The mixture A₆B₂ in a one-dimensional trap, with contact forces

Six bosons A of mass 1 and two bosons B of mass 3 move in ℝ, each with p²/2m + ½mx² (ħ = ω = 1). A pair at distance r has V = 0.25δ(r) for AA, V = −δ(r) for AB and V = 0 for BB. E is the ground-state energy.

Bounds, including those on the pairs' levels, are rounded outwards (lower ones down, upper ones up). The gap and percentages come from the printed numbers.

The total mass is 6 + 6 = 12. Post's identity makes H − 1/2 a sum of pair terms ½wp² + ½kr² + V, with k = mm′/12 and w = (m + m′)²/(12mm′). For gδ(r) the lowest level is η√(wk), where 2Γ(¾ − η/2)/Γ(¼ − η/2) = −γ and γ = g/(w³k)^¼.
pair | number | k | w | √(wk) | γ | η | level ≥
AA | 15 | 1/12 | 1/3 | 0.16667 | 1.06066 | 0.90838 | 0.1513
AB | 12 | 1/4 | 4/9 | 0.33333 | −2.598076 | −3.33918 | −1.1131
BB | 1 | 3/4 | 1/3 | 0.5000 | 0 | 0.5000 | 0.2500
So E ≥ 0.5 + 15 × 0.1513 − 12 × 1.1131 + 0.2500 = −10.3377.

The internal kinetic energy of A₆ and B₂ can be reshared, since any normalized mix of pᵢ − P/N, pⱼ − P′/N′ and two species' relative momentum is conjugate to r, with P and P′ their total momenta. A share s from N bosons of total mass M gives like pairs w = 4s/M, and n unlike pairs √w = Σ√(s(N − 1)²/Mn) + √((M + M′)²/12MM′n). A gives 0.074 (was 1/2) to AA and 0.926 (was 1/2) to AB; B gives 0.98 (was 1/2) to AB and 0.02 (was 1/2) to BB (40 ms to optimize).
pair | w, rounded down | √(wk) | γ | η | level ≥
AA | 0.074 × 2/3 ≥ 0.049333 | 0.06412 | 4.445 | 1.2743 | 0.0817
AB | [√(0.926 × 25/72) + √(0.98 × 1/72) + √(1/36)]² ≥ 0.72312 | 0.4252 | −1.8035 | −1.5575 | −0.6623
BB | 0.02 × 2/3 ≥ 0.013333 | 0.099999 | 0 | 0.50000 | 0.0499
Now E ≥ 0.5 + 15 × 0.0817 − 12 × 0.6623 + 0.0499 = −6.1722.

From above take exp(−½Σar²), with a = 0.07 for AA, 0.88 for AB and 1.2 for BB. A pair has ⟨r²⟩ = (1/2)R and ⟨δ⟩ = 1/√(πR), where R is its resistance in a network of conductances a. Modes within A have stiffness 6 × 0.07 + 2 × 0.88 = 2.18 and within B have stiffness 6 × 0.88 + 2 × 1.2 = 7.68. Energies are rounded up.
pair | R | (1/4)a(1/m + 1/m′) | (1/4)kR | ⟨V⟩ | all such pairs
AA | 2/2.18 ≈ 0.9174 | 0.0350 | 0.0192 | 0.1473 | 3.0225
AB | (5/6)/2.18 + (1/2)/7.68 + 1/10.56 ≈ 0.54206 | 0.2934 | 0.0339 | −0.7663 | −5.2680
BB | 2/7.68 ≈ 0.2604 | 0.2000 | 0.0489 | 0 | 0.2489
With the centre of mass, E ≤ −1.4966.

So −6.1722 ≤ E ≤ −1.4966. The gap 4.6756 is 41% of the trial state's Σ|⟨V⟩| = 11.4, and resharing closed 47% of Post's. Gaussians of the unrounded widths overshoot the reshared levels by totals of 1.4737 for AA, 3.1608 for AB and 0.0118 for BB, leaving 0.0293 for the trial state's extra kinetic energy and rounding. Attraction wins, as E is below the free 4. Without the trap this state has internal energy −2.740 or less, so some of the atoms bind by themselves.

Changing only AB gives:
V for AB | A's share to AB | Post | reshared | upper
δ(r) | 0.63 | 7.632 | 7.686 | 10.010
−0.5δ(r) | 0.8 | 0.098 | 0.815 | 2.409
−2δ(r) | 0.988 | −50.945 | −30.524 | −14.731